Consistent marginals for the spin-½ XXZ two-leg ladder

Each cell n ∈ ℤ has spins aₙ and bₙ of length ½ (ħ = 1), and

H = Σₙ [aˣₙaˣₙ₊₁ + aʸₙaʸₙ₊₁ + bˣₙbˣₙ₊₁ + bʸₙbʸₙ₊₁ + 0.25 (aᶻₙaᶻₙ₊₁ + bᶻₙbᶻₙ₊₁ + aᶻₙbᶻₙ) + aˣₙbˣₙ + aʸₙbʸₙ].

Bound the ground-state energy per cell, e, by requiring a cluster's density matrix to look translation invariant.

Gaps and percentages come from the printed, rounded numbers, unless stated otherwise.

On the consecutive sites a₁, b₁, a₂, b₂, a₃ (written a₁…a₃), sharing each term equally among its copies gives

K = (1/2) (aˣ₁aˣ₂ + aʸ₁aʸ₂ + aˣ₂aˣ₃ + aʸ₂aʸ₃ + aˣ₁bˣ₁ + aʸ₁bʸ₁ + aˣ₂bˣ₂ + aʸ₂bʸ₂) + bˣ₁bˣ₂ + bʸ₁bʸ₂ + (1/8) (aᶻ₁aᶻ₂ + aᶻ₂aᶻ₃ + aᶻ₁bᶻ₁ + aᶻ₂bᶻ₂) + (1/4) bᶻ₁bᶻ₂,

whose translates add up to H. The sectors of K begin at −1.0803 for total Sᶻ = ±½ (10 states), −0.659 for ±3/2 (5) and 0.1875 for ±5/2 (1). So e ≥ −1.0803 (bounds are verified and rounded outwards). Averaged over translations, the true state has the same reduced density matrix (marginal) on a₁b₁a₂ and a₂b₂a₃, and minimizing ⟨K⟩ under that condition raises the bound to −1.0637. To see what matters, each row below requires one more operator to have the same mean on all its copies in the cluster. Each was picked for its gain and simplicity, from up to 13 tried at that step.

operator | copies' means in the previous optimal density matrix | e ≥ | part of the full gain so far | lost if only this row is dropped (from unrounded values)
aˣₙbˣₙ + aʸₙbʸₙ | −0.253, −0.227 | −1.0773 | 18% | 21%
bˣₙaˣₙ₊₁ + bʸₙaʸₙ₊₁ | 0.195, 0.158 | −1.0731 | 43% | 78%
bᶻₙaᶻₙ₊₁ | 0.021, −0.007 | −1.0637 | 100% | 57%

The multipliers of these conditions add terms that cancel between translates. Rounded, they give the certificate

K′ = 0.5 (aˣ₁aˣ₂ + aʸ₁aʸ₂) + 0.5 (aˣ₂aˣ₃ + aʸ₂aʸ₃) + bˣ₁bˣ₂ + bʸ₁bʸ₂ + 0.125 aᶻ₁aᶻ₂ + 0.125 aᶻ₂aᶻ₃ + 0.25 bᶻ₁bᶻ₂ + 0.25 (aˣ₁bˣ₁ + aʸ₁bʸ₁) + 0.75 (aˣ₂bˣ₂ + aʸ₂bʸ₂) + 0.125 aᶻ₁bᶻ₁ + 0.125 aᶻ₂bᶻ₂ + 0.75 (bˣ₁aˣ₂ + bʸ₁aʸ₂) − 0.75 (bˣ₂aˣ₃ + bʸ₂aʸ₃) + 0.75 bᶻ₁aᶻ₂ − 0.75 bᶻ₂aᶻ₃.

The sectors of K′ begin at −1.0644 for total Sᶻ = ±½, −0.788 for ±3/2 and 0.1875 for ±5/2. So e ≥ −1.0644. The last row's −1.0637 uses the multipliers before rounding, in a separate certificate.

On b₁…a₄, equal shares give −1.0154, and equal marginals on b₁…a₃ and b₂…a₄ give −0.9902.

operator | copies' means in the previous optimal density matrix | e ≥ | part of the full gain so far | lost if only this row is dropped (from unrounded values)
bˣₙaˣₙ₊₁ + bʸₙaʸₙ₊₁ | 0.272, 0.201, 0.272 | −0.9990 | 65% | 14%
bᶻₙaˣₙ₊₁bᶻₙ₊₁aˣₙ₊₂ + bᶻₙaʸₙ₊₁bᶻₙ₊₁aʸₙ₊₂ | 0.025, 0.018 | −0.9967 | 74% | 2%
bˣₙbˣₙ₊₁ + bʸₙbʸₙ₊₁ | −0.296, −0.324 | −0.9943 | 84% | 19%
bᶻₙbᶻₙ₊₁ | −0.084, −0.073 | −0.99081 | 98% | 7%
bᶻₙaᶻₙ₊₁ | −0.012, −0.008, −0.003 | −0.9903 | 99.6% | 2%

Rounded, the multipliers of these conditions give

K″ = 0.5 (aˣ₂aˣ₃ + aʸ₂aʸ₃) + 0.5 (aˣ₃aˣ₄ + aʸ₃aʸ₄) + 1.18 (bˣ₁bˣ₂ + bʸ₁bʸ₂) − 0.18 (bˣ₂bˣ₃ + bʸ₂bʸ₃) + 0.125 aᶻ₂aᶻ₃ + 0.125 aᶻ₃aᶻ₄ − 0.52 bᶻ₁bᶻ₂ + 0.77 bᶻ₂bᶻ₃ + 0.5 (aˣ₂bˣ₂ + aʸ₂bʸ₂) + 0.5 (aˣ₃bˣ₃ + aʸ₃bʸ₃) + 0.125 aᶻ₂bᶻ₂ + 0.125 aᶻ₃bᶻ₃ + 0.48 (bˣ₁aˣ₂ + bʸ₁aʸ₂) − 0.56 (bˣ₂aˣ₃ + bʸ₂aʸ₃) + 0.08 (bˣ₃aˣ₄ + bʸ₃aʸ₄) + 0.72 (bᶻ₁aˣ₂bᶻ₂aˣ₃ + bᶻ₁aʸ₂bᶻ₂aʸ₃) − 0.72 (bᶻ₂aˣ₃bᶻ₃aˣ₄ + bᶻ₂aʸ₃bᶻ₃aʸ₄) − 0.14 bᶻ₁aᶻ₂ + 0.02 bᶻ₂aᶻ₃ + 0.12 bᶻ₃aᶻ₄.

The sectors of K″ begin at −0.9905 for total Sᶻ = 0, −0.9906 for ±1, −0.644 for ±2 and 0.1875 for ±3. So e ≥ −0.9906. The last row's −0.9903 uses the multipliers before rounding, and the full −0.9902 uses all the conditions, in separate certificates.

Matrix-product states of bond dimension χ give e ≤ −0.862 (χ = 2), −0.915 (χ = 4), −0.923 (χ = 8) and −0.925 (χ = 16 to 32). The best product state found has −0.750, so the correlation energy is about 0.175. The table's three lower bounds impose no condition, equal means for the terms of H, and equal marginals. The gap from the third to −0.925 is given relative to the correlation energy.

best cluster tried of each length | states | no condition | terms of H | marginals | gap | time
a₁…b₂ | 16 | −1.234 | −1.234 | −1.234 | 177% | 0.3 s
a₁…a₃ | 32 | −1.0803 | −1.076 | −1.0637 | 79% | 0.06 s
b₁…a₄ | 64 | −1.0154 | −1.011 | −0.9902 | 37% | 0.07 s
a₁…a₄ | 128 | −0.9966 | −0.972 | −0.966 | 23% | 0.1 s
a₁…b₄ | 256 | −1.009 | −0.966 | −0.966 | 23% | 0.3 s
a₁…a₅ | 512 | −0.978 | −0.953 | −0.949 | 14% | 3 s

Hence −0.949 ≤ e ≤ −0.925. The lower bound comes from the marginals on a₁…a₅, by a separate certificate that is not printed. On a₁…a₅, operators outside H close 14% of the gap left at −0.953.

uncertified mean | optimum on 5 spins | on 9 | trial state
aˣₙaˣₙ₊₁ + aʸₙaʸₙ₊₁ | −0.339 | −0.290 | −0.275
bˣₙbˣₙ₊₁ + bʸₙbʸₙ₊₁ | −0.434 | −0.290 | −0.275
aᶻₙaᶻₙ₊₁ | −0.115 | −0.076 | −0.072
bᶻₙbᶻₙ₊₁ | −0.190 | −0.076 | −0.072
aˣₙbˣₙ + aʸₙbʸₙ | −0.204 | −0.309 | −0.316
aᶻₙbᶻₙ | −0.039 | −0.086 | −0.092
bˣₙaˣₙ₊₁ + bʸₙaʸₙ₊₁ | 0.187 | 0.227 | 0.216
bᶻₙaᶻₙ₊₁ | 0.009 | 0.005 | 0.008

The optimum has entropy 1.00 bits on a₁…a₃ but 1.91 on a₁b₁a₂, a drop that no translation-invariant state can have. On a₁…a₅ the drop is 0.68 bits.

With coefficient g on O = aᶻₙaᶻₙ₊₁ + bᶻₙbᶻₙ₊₁ + aᶻₙbᶻₙ, equal marginals within a₁…b₄ and freshly optimized trial states with χ ≤ 16 give:

g | e ≥ | e ≤ | product state | gap | ⟨O⟩ at the optimum | in the trial state
0.125 | −0.936 | −0.896 | −0.750 | 27% | −0.231 | −0.216
0.25 | −0.966 | −0.925 | −0.750 | 23% | −0.250 | −0.237
0.375 | −0.998 | −0.956 | −0.750 | 20% | −0.270 | −0.259
0.5 | −1.033 | −0.990 | −0.750 | 18% | −0.292 | −0.282
0.75 | −1.113 | −1.066 | −0.750 | 15% | −0.343 | −0.331